Delsarte–Yudin bounds for 98 particles on the sphere S⁴ with the image-screened repulsion 1/r − 1/√(r² + 0.64)

N = 98 classical particles lie on the unit sphere in ℝ⁵, and r is the chord between two. The energy E sums 1/r − 1/√(r² + 0.64) over all 4753 pairs, and E₀ is its minimum.

Bounds are rounded outwards (lower ones down, upper ones up). Gaps come from the printed bounds, and shares of the gap are rounded so that they add up.

Write 1/r − 1/√(r² + 0.64) as f(t), with t = x·y = 1 − r²/2. The zonal polynomials of S⁴ are P₁ = t, P₂ = (5t² − 1)/4, P₃ = (7t³ − 3t)/4, P₄ = (21t⁴ − 14t² + 1)/8, P₅ = (33t⁵ − 30t³ + 5t)/8, P₆ = (429t⁶ − 495t⁴ + 135t² − 5)/64, P₇ = (715t⁷ − 1001t⁵ + 385t³ − 35t)/64, … By the addition theorem, each structure factor S_k = 1 + (1/49) Σ_pairs P_k(t) is a sum of squares. For h = Σ c_k P_k,
E = 4802 c₀ − 49 h(1) + Σ_pairs (f − h) + 49 Σ_(k≥1) c_k S_k,
so E₀ ≥ 4802 c₀ − 49 h(1) if h ≤ f and c₁, c₂, … ≥ 0.

Where should h touch f? The uniform moments are ⟨t^j⟩ = 0, 1/5, 0, 3/35, 0, 1/21, 0, 1/33, … If S₁ to S_m vanished, a particle's 97 partners would have Σ t^j = 98⟨t^j⟩ − 1 = −1, 93/5, −1, 37/5, −1, 11/3, −1, 65/33, … up to j = m. Rule m, the Gauss or Radau quadrature for these sums, puts w partners at each root t of a polynomial. As f's derivatives are nonnegative, its Hermite interpolant there is an h ≤ f. Each has c_k ≥ 0, and proves E₀ ≥ 49 Σ w f. The last column is the rule's own 1 + Σ w P_(m+1)(t), which no real configuration can make negative. All entries are calculated from the unrounded t and w.
m | polynomial | t (w) | f(t) | lower bound | S_(m+1)
1 | 97t + 1 | −0.010 (97) | 0.09042 | 429 | −23
2 | (t + 1)(60t − 11) | −1 (15.87), 0.183 (81.13) | 0.03576, 0.1192 | 501 | −25
3 | 115t² + 5t − 22 | −0.460 (47.23), 0.416 (49.77) | 0.05522, 0.1817 | 570.7 | −10
4 | (t + 1)(77t² − 17t − 11) | −1 (4.6), −0.283 (54.57), 0.504 (37.82) | 0.03576, 0.06575, 0.2213 | 594.0 | −10
5 | 273t³ + 35t² − 107t − 5 | −0.671 (20.93), −0.046 (50), 0.589 (26.07) | 0.04587, 0.08635, 0.2763 | 611.51 | −4.4
6 | (t + 1)(51t³ − 7t² − 17t + 1) | −1 (1.68), −0.543 (28.41), 0.058 (45.25), 0.622 (21.67) | 0.03576, 0.05119, 0.09911, 0.3040 | 616.67 | −3.3
7 | 36t⁴ + 15t³ − 19t² − 5t + 1 | −0.805 (8.24), −0.390 (30.7), 0.138 (38.94), 0.640 (19.12) | 0.04125, 0.05900, 0.1112, 0.3214 | 618.71 | 0.72
At m = 8 the rule needs w = −1.4 at t = −1. Rule 7 has S₉ = 5.7, S₁₀ = 1.5, S₁₁ = −2.8, S₁₂ = 1.0, S₁₃ = 1.6.

For an explicit h of degree 6, round the nodes to −1, −0.5, −0.5, 0.1, 0.1, 0.6, 0.6 (doubled where h is tangent). Calculated unrounded and shown to 5 decimals, f's divided differences are
order 0: 0.03576, 0.05321, 0.05321, 0.10517, 0.10517, 0.2847, 0.2847
order 1: 0.03489, 0.04845, 0.08661, 0.15172, 0.35906, 0.81884
order 2: 0.02713, 0.06359, 0.10852, 0.41468, 0.91956
order 3: 0.03315, 0.07488, 0.27833, 1.00975
order 4: 0.03794, 0.18495, 0.66493
order 5: 0.09188, 0.43634
order 6: 0.21529
h = 0.03576 + 0.03489(t + 1) + 0.02713(t + 1)(t + 0.5) + 0.03315(t + 1)(t + 0.5)² + 0.03794(t + 1)(t + 0.5)²(t − 0.1) + 0.09188(t + 1)(t + 0.5)²(t − 0.1)² + 0.21529(t + 1)(t + 0.5)²(t − 0.1)²(t − 0.6)
= 0.09146 + 0.12369t + 0.12444t² + 0.07748t³ + 0.15597t⁴ + 0.35022t⁵ + 0.21529t⁶
= 0.13997 + 0.24028 P₁ + 0.26102 P₂ + 0.22621 P₃ + 0.15405 P₄ + 0.0849 P₅ + 0.03212 P₆.
Here f − h = (t + 1)(t + 0.5)²(t − 0.1)²(t − 0.6)² f⁽⁷⁾(ξ)/5040 ≥ 0, h(1) = 1.13855 and E₀ ≥ 616.3.

Rule 7 violates S₁₁ ≥ 0. Linear programs go further, with h ≤ f proved in interval arithmetic.
degree | k > 7 held at S_k ≈ 0 | nearest shells t (w) with w ≥ 0.01, uncertified | lower bound | next S_k ≤ −0.002 (k ≤ 24) | seconds
11 | 11 | −0.235 (21.83), 0.172 (34.25), 0.644 (18.48) | 619.01 | S₁₂ = −1.0 | 0.06
12 | 11, 12 | −0.163 (18.73), 0.183 (32.09), 0.645 (18.38) | 619.04 | S₁₃ = −0.57 | 0.08
13 | 11, 12, 13 | −0.057 (16.37), 0.202 (27.87), 0.646 (18.19) | 619.10 | – | 0.07

The best of 1000 numerical descents has, numerically, 98 inequivalent sites, with t from −0.948 to 0.738. Its verified energy gives 619.10 ≤ E₀ ≤ 620.21. Random positions average 719.68, so the correlation energy (the amount that the upper bound saves) is 99.47. Relative to the correlation energy, the gap is 192% at degree 1, 120% at 2, 50% at 3, 26% at 4, 8.7% at 5, 3.6% at 6, 1.5% at 7, 1.2% at 11, 1.2% at 12 and 1.1% at 13.

Of the remaining gap of 1.11, Σ (f − h) supplies 47.2% (all shares are uncertified, and from unrounded values). Here the trial's pairs are assigned to the relaxed optimum's nearest shell in t:
r | partners, relaxed | partners, trial | share of gap
0.841 | 18.2 | 19.06 | 39.0%
1.263 | 27.9 | 25.86 | 3.3%
1.454 | 16.4 | 17.86 | 0.2%
1.649 | 16.9 | 15.51 | 0.1%
1.764 | 12.3 | 13.61 | 0.4%
1.921 | 5.35 | 5.1 | 4.2%
The S_k supply 52.8%, with 6.9% from those that the next table leaves out. Forbidding P_k at degree 13 adds the last column to the relative gap. A 0 means zero within the solvers' tolerance.
k | c_k | relaxed S_k | trial S_k | share of gap | loss
1 | 0.248 | 0 | 7.4×10⁻⁸ | under 0.1% | 371%
2 | 0.282 | 0 | 0.00018 | 0.2% | 167%
5 | 0.123 | 0 | 0.0064 | 3.5% | 22%
6 | 0.0593 | 0 | 0.026 | 6.9% | 6.6%
7 | 0.0214 | 0 | 0.20 | 19.2% | 1.7%
8 | 0 | 1.6 | 2.0 | 0% | 0
9 | 0 | 4.1 | 3.0 | 0% | 0
10 | 0 | 0.99 | 0.76 | 0% | 0
11 | 0.00528 | 0 | 0.35 | 8.2% | 0.38%
13 | 0.00243 | 0 | 0.73 | 7.9% | 0.061%

No slack term can exceed the gap, so a ground state has every r ≥ 0.29 (by interval bounds on the last f − h; the trial's least is 0.724) and S₁ ≤ 1.11/(49c₁) ≤ 0.092, or |Σx| ≤ 3.1.